Ground state of 15 particles with the Coulomb repulsion 1/r on a prolate spheroid

15 identical classical particles lie on the spheroid ρ² + (z/2)² = 1 (ρ is the distance from the z axis). Each of the 105 pairs adds v = 1/r, with r the straight-line distance. Enclose the lowest energy E₀ over all configurations.

Bounds are rounded outwards (lower ones down, upper ones up). Gaps come from the printed bounds.

The tangent in r² at r = 2.93 gives v ≥ 0.51194 − 0.019878r² (rounded outwards). All points lie in a ball of squared radius 4, so Σ_pairs r² ≤ 900, and E₀ ≥ 35.8. A regular 15-gon at ρ = 1 has the distances 0.416, 0.813, 1.176, 1.486, 1.732, 1.902, 1.989. Unrounded, they give v = 2.405, 1.229, 0.8507, 0.6728, 0.5774, 0.5257, 0.5028, so E₀ ≤ 101.5.

The best of 600 numerical descents (point group Cs), with its particles grouped by place on the meridian, and with distances and energies from the unrounded positions:
particles | ρ | z | azimuths φ (°) | nearest r | Σv within
2 | 0.3 to 0.45 | 1.79 to 1.91 | 121 301 | 0.755 | 1.325
2 | 0.802 | 1.194 | 33 209 | 1.105 | 0.624
2 | 0.88 to 0.93 | 0.74 to 0.94 | 121 301 | 1.13 to 1.16 | 0.549
4 | 0.99 to 1 | −0.2 to −0.09 | 0 78 164 242 | 1.26 | 3.920
1 | 0.849 | −1.058 | 301 | 1.119 | 0
3 | 0.723 | −1.39 to −1.38 | 26 121 215 | 0.95 to 0.99 | 2.579
1 | 0.059 | −1.996 | 301 | 0.949 | 0
Pairs between rows add 51.596. The total, verified and rounded up, gives E₀ ≤ 60.593.

Let K(x, x′) = Σ_m K_m(s, s′) cos m(φ − φ′), s being the place on the meridian. If each K_m is a positive semidefinite form in a few functions of s, then Σ_ij K, with i = j included, is a sum of squares. Subtracting it and sharing the one-body terms among the pairs gives E₀ ≥ 105 min [v − 2K(x, x′) + W(x) + W(x′)] with W = −K(x, x)/14. With functions adapted to the trial configuration above, a semidefinite program picks K at sampled positions, and the minimum is then bounded rigorously on small cells that cover all positions. Its dual, the relaxed optimum, is a pair distribution that no configuration need have. The table gives its (uncertified) particle count and mean z in zones cut midway between the rows above. Gaps are relative to 15a|v′(a)| = 13.5, with a = 1.11 the median nearest distance.
functions for m = 0, 1, … | relaxed optimum | lower bound | gap | seconds
5 2 | 2.86 at 1.81, 1.65 at 1.24, 0.89 at 0.86, 4.27 at −0.01, 1.72 at −1, 1.51 at −1.53, 2.1 at −1.85 | 56.26 | 32% | 4.3
6 4 2 | 2.19 at 1.98, 1.76 at 1.23, 3.29 at 0.58, 2.27 at −0.41, 2.38 at −0.83, 0.99 at −1.27, 2.12 at −1.99 | 58.88 | 13% | 7.1
8 6 5 3 1 | 1.66 at 1.94, 1.88 at 1.3, 2.15 at 0.95, 3.89 at −0.03, 2.53 at −1.09, 1.39 at −1.31, 1.5 at −2 | 60.270 | 2.4% | 8.1
11 9 8 6 4 3 1 | 1.93 at 1.81, 2.2 at 1.28, 1.93 at 0.69, 3.63 at −0.09, 1.91 at −0.98, 2.41 at −1.45, 0.99 at −1.98 | 60.513 | 0.59% | 11
13 12 12 10 9 7 6 4 2 | 1.72 at 1.84, 2.56 at 1.3, 1.87 at 0.65, 3.64 at −0.13, 1.71 at −0.95, 2.34 at −1.42, 1.16 at −1.94 | 60.536 | 0.42% | 26

A harmonic costs nothing on a thin ring where its own sum vanishes. On the trial's largest row, the unrounded angles give Σ_ij cos m(φ − φ′) = 0.19, 0.64, 0.56, 9.48, 6.35, 2.39, 0.03, 1.27 for m = 1 to 8. Of the best kernel's gap of 0.057 (with shares from unrounded values), 33% is the trial's Σ_ij K, led by m = 2 (9%), m = 3 (7%), m = 0 (6%) and m = 1 (5%). Passing from sampled positions to whole cells loses 28%, and the rest is pairs above the minimum.

The number n of particles with |z| < 2 cos(7π/16) ≈ 0.39 is 4 in the trial and 3.05 in the best kernel's relaxed optimum. Adding up the table's zones by their means would give 3.64, but the cut runs through a zone. Once n is fixed, pairs with two, one or no particles there can have separate minima. For n = 4 a new kernel gives 6 × 0.576855 + 44 × 0.576687 + 55 × 0.576445 ≥ 60.539. One more kernel is made for n = 0 to 3 together and one for n = 5 to 15 together (53 s in all), and each n takes the best bound from any kernel, the earlier ones included:
n | E, at least
0 | 60.536
1 to 2 | 60.537
3 | 60.538
4 | 60.539
5 | 60.545
6 | 60.567
7 | 60.588
8 to 15 | 60.608
Bounds above 60.593 rule out all but n = 0 to 7 for a ground state. In all, 60.536 ≤ E₀ ≤ 60.593, a gap of 0.42% against the tangent's 184%.